Two-sided bounds for a Dirac particle in the cut-off Coulomb potential

In the continuum in three dimensions (ħ = c = 1, unit mass), the radial Dirac equations are G′ + κG/r = (1 + E − V)F and F′ − κF/r = (1 − E + V)G, with V = −0.8/(r + 0.2). Bound the lowest level above −1 for κ = −1 (1s1/2), κ = −2 (2p3/2) and κ = 1 (2p1/2). Errors are relative to the binding energy 1 − E.

Bounds are rounded outwards (lower ones down, upper ones up). Errors come from the printed numbers.

Eliminating F shows that Q = ∫[(G′ + κG/r)²/(1 + E − V) + (1 − E + V)G²] dr vanishes on an eigenfunction. Its denominator is positive for E > −1, as V ≤ 0. Completing the square with any guess y(r) for −F/G gives Q ≥ ∫(1 + y²)(L − E)G² dr, where L = V + (1 − y² + y′ − 2κy/r)/(1 + y²). So E ≥ inf L. Since Q falls as E rises, any G with Q < 0 at a trial energy under 1 puts a level below it (Talman's minimax). Averages are taken in G². From a simple start, and with coefficients from convex optimization, each step adds the term that does best and can be rounded and proved in interval arithmetic, with near ties going to the shorter formula. A few of the others, picked by rank, are compared with it, using unrounded and uncertified optima. The tables give L at a few radii, the lower bound's error, and the time to round and prove it. Errors are measured from the middle of a validated node count's interval.

Take κ = −1 (1s1/2). As V ≥ −0.8/r, E ≥ √(1 − 0.8²) ≥ 0.600 (69%).
1. With y = 0.34, L = V + (0.8844 + 0.68/r)/1.1156 ≥ 0.728, tightest at r ≈ 1.4.
2. Adding 1/(0.5 + r) removes 93% of the error. That gain would be 81% as large with r/(0.04 + r²) and 43% with r/(0.1 + r). With y = 0.3679 − 0.133/(0.5 + r), y′ + 2y/r = 0.7358/r − 0.532(1 + r)/(r(1 + 2r)²) and L ≥ 0.7615, tightest at r ≈ 1.0 and ∞.
3. Adding 1/(0.2 + r) removes 93% of the error. That gain would be 91% as large with r/(0.01 + r²) and 37% with e^(−0.1r). With y = 0.3645 − 0.094/(0.5 + r) − 0.03464/(0.2 + r), y′ + 2y/r = 0.729/r − 0.376(1 + r)/(r(1 + 2r)²) − 0.1732(2 + 5r)/(r(1 + 5r)²) and L ≥ 0.76374, tightest at r ≈ 0.38 and 2.0.
4. Adding r/√(25 + r²) removes 80% of the error. That gain would be 95% as large with r e^(−0.1r) and 65% with r/(5 + r). With y = 0.3628 − 0.0899/(0.5 + r) − 0.03659/(0.2 + r) + 0.0025r/√(25 + r²), y′ + 2y/r = 0.7256/r − 0.3596(1 + r)/(r(1 + 2r)²) − 0.18295(2 + 5r)/(r(1 + 5r)²) + 0.0025(75 + 2r²)/(25 + r²)^(3/2) and L ≥ 0.763883, tightest at r ≈ 0.42, 1.7 and 6.1.
A node count gives 0.7639181 < E < 0.7639182.
step | L(0.3) | L(1) | L(2) | L(3.6) | L(6) | error | time
1 | 1.225 | 0.736 | 0.734 | 0.752 | 0.765 | 15% | 20 ms
2 | 0.8133 | 0.7616 | 0.7618 | 0.7618 | 0.7617 | 1.0% | 80 ms
3 | 0.76399 | 0.76399 | 0.76375 | 0.76393 | 0.76428 | 0.075% | 0.2 s
4 | 0.764093 | 0.763929 | 0.763887 | 0.763904 | 0.763886 | 0.015% | 0.3 s
G = r e^(−0.66r) has ⟨V⟩ ≈ −0.43662820 and ⟨0.66²/(1.763964 − V)⟩ ≈ 0.20059196, whose sum is below −0.236036, so E ≤ 0.763964 (0.019%). G = r^1.02 e^(−0.671r) has ⟨V⟩ ≈ −0.43607788 and ⟨(0.02/r − 0.671)²/(1.763949 − V)⟩ ≈ 0.20002580, whose sum is below −0.236051, so E ≤ 0.763949 (0.013%). The Schrödinger equation gives about 0.7757, rest mass included, which these bounds exclude even without the node count.

Take κ = −2 (2p3/2). As V ≥ −0.8/r, E ≥ √(1 − (0.8/2)²) ≥ 0.9165 (11%).
1. With y = 0.19, L = V + (0.9639 + 0.76/r)/1.0361 ≥ 0.9231, tightest at r ≈ 4.5.
2. Adding r/(1 + r²) removes 91% of the error. That gain would be 92% as large with r/(1 + r). With y = 0.1974 − 0.05r/(1 + r²), y′ + 4y/r = 0.7896/r − 0.05(5 + 3r²)/(1 + r²)² and L ≥ 0.92483, tightest at r ≈ 2.8 and 8.8.
3. Adding 1/(0.2 + r) removes 84% of the error. That gain would be 95% as large with r/(0.04 + r²). With y = 0.19723 − 0.013r/(1 + r²) − 0.03923/(0.2 + r), y′ + 4y/r = 0.78892/r − 0.013(5 + 3r²)/(1 + r²)² − 0.19615(4 + 15r)/(r(1 + 5r)²) and L ≥ 0.924971, tightest at r ≈ 2.1 and 6.5.
A node count gives 0.92499855 < E < 0.92499856.
step | L(2) | L(3.6) | L(6) | L(9.4) | L(20) | error | time
1 | 0.9334 | 0.9235 | 0.9235 | 0.9250 | 0.9274 | 2.5% | 20 ms
2 | 0.92513 | 0.92486 | 0.92485 | 0.92484 | 0.92487 | 0.22% | 0.1 s
3 | 0.924977 | 0.924987 | 0.924972 | 0.924980 | 0.925023 | 0.037% | 0.2 s
G = r² e^(−0.39r) has ⟨V⟩ ≈ −0.148447781 and ⟨0.39²/(1.9250053 − V)⟩ ≈ 0.073453002, whose sum is below −0.0749947, so E ≤ 0.9250053 (0.0090%). G = r^1.98 e^(−0.384r) has ⟨V⟩ ≈ −0.147657640 and ⟨(0.02/r + 0.384)²/(1.9249997 − V)⟩ ≈ 0.072657250, whose sum is below −0.0750003, so E ≤ 0.9249997 (0.0015%).

Take κ = 1 (2p1/2).
1. With y = −0.5/r + 0.01, y′ − 2y/r = 1.5/r² − 0.02/r and L ≥ 0.857, tightest at r ≈ 2.7.
2. Adding r/(0.5 + r) removes 99% of the error. That gain would be 90% as large with e^(−0.5r). With y = −0.2/r − 2.394 + 2.5983r/(0.5 + r), y′ − 2y/r = 0.6/r² + 4.788/r − 5.1966(1 + 4r)/(1 + 2r)² and L ≥ 0.91515, tightest at r ≈ 1.2 and 5.3.
3. Adding r/(4 + r²) removes 77% of the error. That gain would be 96% as large with 1/(2 + r). With y = −0.4/r − 1.819 + 2.0235r/(0.5 + r) − 0.0807r/(4 + r²), y′ − 2y/r = 1.2/r² + 3.638/r − 4.047(1 + 4r)/(1 + 2r)² + 0.0807(4 + 3r²)/(4 + r²)² and L ≥ 0.91578, tightest at r ≈ 2.1 and 6.0.
A node count gives 0.91597026 < E < 0.91597027.
step | L(1) | L(2.8) | L(5.1) | L(8.3) | L(10) | error | time
1 | 1.1396 | 0.8572 | 0.8870 | 0.9202 | 0.9314 | 70% | 0.1 s
2 | 0.91611 | 0.91597 | 0.91516 | 0.91558 | 0.91592 | 0.98% | 0.2 s
3 | 0.91688 | 0.91591 | 0.91581 | 0.91592 | 0.91611 | 0.23% | 0.3 s
G = r² e^(−0.45r) has ⟨V⟩ ≈ −0.1700464 and ⟨(3/r − 0.45)²/(1.91661 − V)⟩ ≈ 0.0866511, whose sum is below −0.08339, so E ≤ 0.91661 (0.76%). G = r^1.7 e^(−0.389r) has ⟨V⟩ ≈ −0.172273828 and ⟨(2.7/r − 0.389)²/(1.915974 − V)⟩ ≈ 0.088247773, whose sum is below −0.084026, so E ≤ 0.915974 (0.0044%).

Without the node counts, the best bounds above put E(−2) − E(−1) between 0.161022 and 0.161117, and E(1) − E(−2) between −0.00922 and −0.00899, which fixes the sign of this spin–orbit splitting.